Closed-form bounds for [22]annulene in the Hubbard model

The molecule is C₂₂H₂₂, with the SMILES C1=CC=CC=CC=CC=CC=CC=CC=CC=CC=CC=C1. Its 22 carbons, numbered in that order, have one π orbital each, and the 22 bonds are 1–2–…–22 and 1–22. The Hamiltonian is H = −t Σ hᵢⱼ + U Σ nᵢ↑nᵢ↓, where hᵢⱼ = Σσ (c†ᵢσ cⱼσ + h.c.) hops along a bond. Here t = 1 and U = 8, so energies are in units of t.

We bracket E₀, the lowest energy of this finite lattice model with 22 π electrons, from the bond graph and its spectrum. Working figures are rounded, while bounds come from interval arithmetic.

Bounds are rounded outwards (lower ones down, upper ones up), and working figures to the nearest. Gaps and percentages come from the printed bounds.

The graph is bipartite, with the 11 atoms 1, 3, 5, 7, 9, 11, 13, 15, 17, 19 and 21 on one sublattice and 11 on the other, so by Lieb's theorem the ground state has spin 0. Its adjacency matrix A has no zero eigenvalues, and the eigenvalues are ±x, where y = x² solves y¹¹ − 22y¹⁰ + 209y⁹ − … − 4 = 0. So x = 2, 1.91899 (twice), 1.68251 (twice), 1.30972 (twice), 0.83083 (twice) and 0.28463 (twice). Dropping the repulsion gives E₀ ≥ −2Σx ≥ −28.107.

At half filling the repulsion equals 4Σ(nᵢ − 1)². Give each atom all of its repulsion and half of each hop. Its d neighbours act as one orbital with hopping √d/2, so that star's lowest energy is 2 − √(4 + d). With 22 of degree 2, E₀ ≥ −22×0.4495 = −9.8890.

Langer and Mattis's bound splits H − 44 by spin, into two copies of Tσ + 2Σsᵢ(nᵢσ − ½), where Tσ is one spin's hopping and sᵢ = 2nᵢ,−σ − 1 = ±1 is conserved. With s the diagonal matrix of those signs, each is at least −½tr√(A² + 4 − 2(As + sA)). Changing sign on one sublattice reverses only the last term, so by concavity it can be dropped:
E₀ ≥ 44 − tr√(A² + 4) ≈ 44 − 2(2.8284 + 2×2.7717 + 2×2.6136 + 2×2.3907 + 2×2.1657 + 2×2.0202) = −9.5044, and the certified bound is E₀ ≥ −9.505.

Counting closed walks avoids the eigenvalues. From tr A² = 44, Jensen's inequality gives E₀ ≥ 44 − 22√(2 + 4) ≥ −9.889. The graph has 22 bonds, 22 two-bond paths and 22 three-bond paths, so tr A⁴ = 2×22 + 4×22 = 132 and tr A⁶ = 2×22 + 12×22 + 6×22 = 440. The Gauss rule with these moments of y = x² has nodes at the roots of y² − 4y + 2, 0.586 and 3.414, with weights 11.000 and 11.000. It can only overestimate √(y + 4), whose fourth derivative is negative, so E₀ ≥ −9.508, which recovers 99% of the 0.384 that Jensen lost.

For upper bounds, let the two spins fill the negative levels of −A with opposite staggered potentials ±Δ. At Δ = 3.8, with ω = √(x² + Δ²), each eigenvalue ±x contributes −x²/ω to the hopping energy and Δ/ω to the total staggered moment.

x | eigenvalues | ω | x²/ω | Δ/ω
2.00000 | 2 | 4.29418 | 0.93149 | 0.88492
1.91899 | 4 | 4.25706 | 0.86504 | 0.89263
1.68251 | 4 | 4.15582 | 0.68117 | 0.91438
1.30972 | 4 | 4.01937 | 0.42677 | 0.94542
0.83083 | 4 | 3.88977 | 0.17746 | 0.97692
0.28463 | 4 | 3.81064 | 0.02126 | 0.99721

The hopping energy is −10.54978, and the moment per atom is m = 0.939822. Each atom's double occupancy is (1 − mᵢ²)/4, and uneven moments only lower the total, so this spin-density wave's repulsion is at most 44(1 − m²) ≈ 5.13632, and E₀ ≤ −5.413.

A product of singlets puts the two-electron ground state on 1–22, 2–3, 4–5, 6–7, 8–9, 10–11, 12–13, 14–15, 16–17, 18–19 and 20–21 (4 − √20 = −0.4721 each). The other 11 bonds average to zero, so E₀ ≤ −5.193.

With the spin-density wave, −9.505 ≤ E₀ ≤ −5.413, a gap of 76% of that state's binding energy from separate atoms. Redoing the closed-form constructions at other U, with Δ retuned (to 0, the free determinant, for U ≤ 1), gives:

U | E₀ ≥ | ≤ spin-density wave | ≤ product of singlets | gap to the best of these
0.5 | −25.566 | −25.356 | −19.421 | 0.83%
1 | −23.396 | −22.606 | −17.177 | 3.5%
2 | −19.864 | −17.222 | −13.596 | 15%
4 | −14.908 | −10.318 | −9.112 | 44%
16 | −5.266 | −2.739 | −2.708 | 92%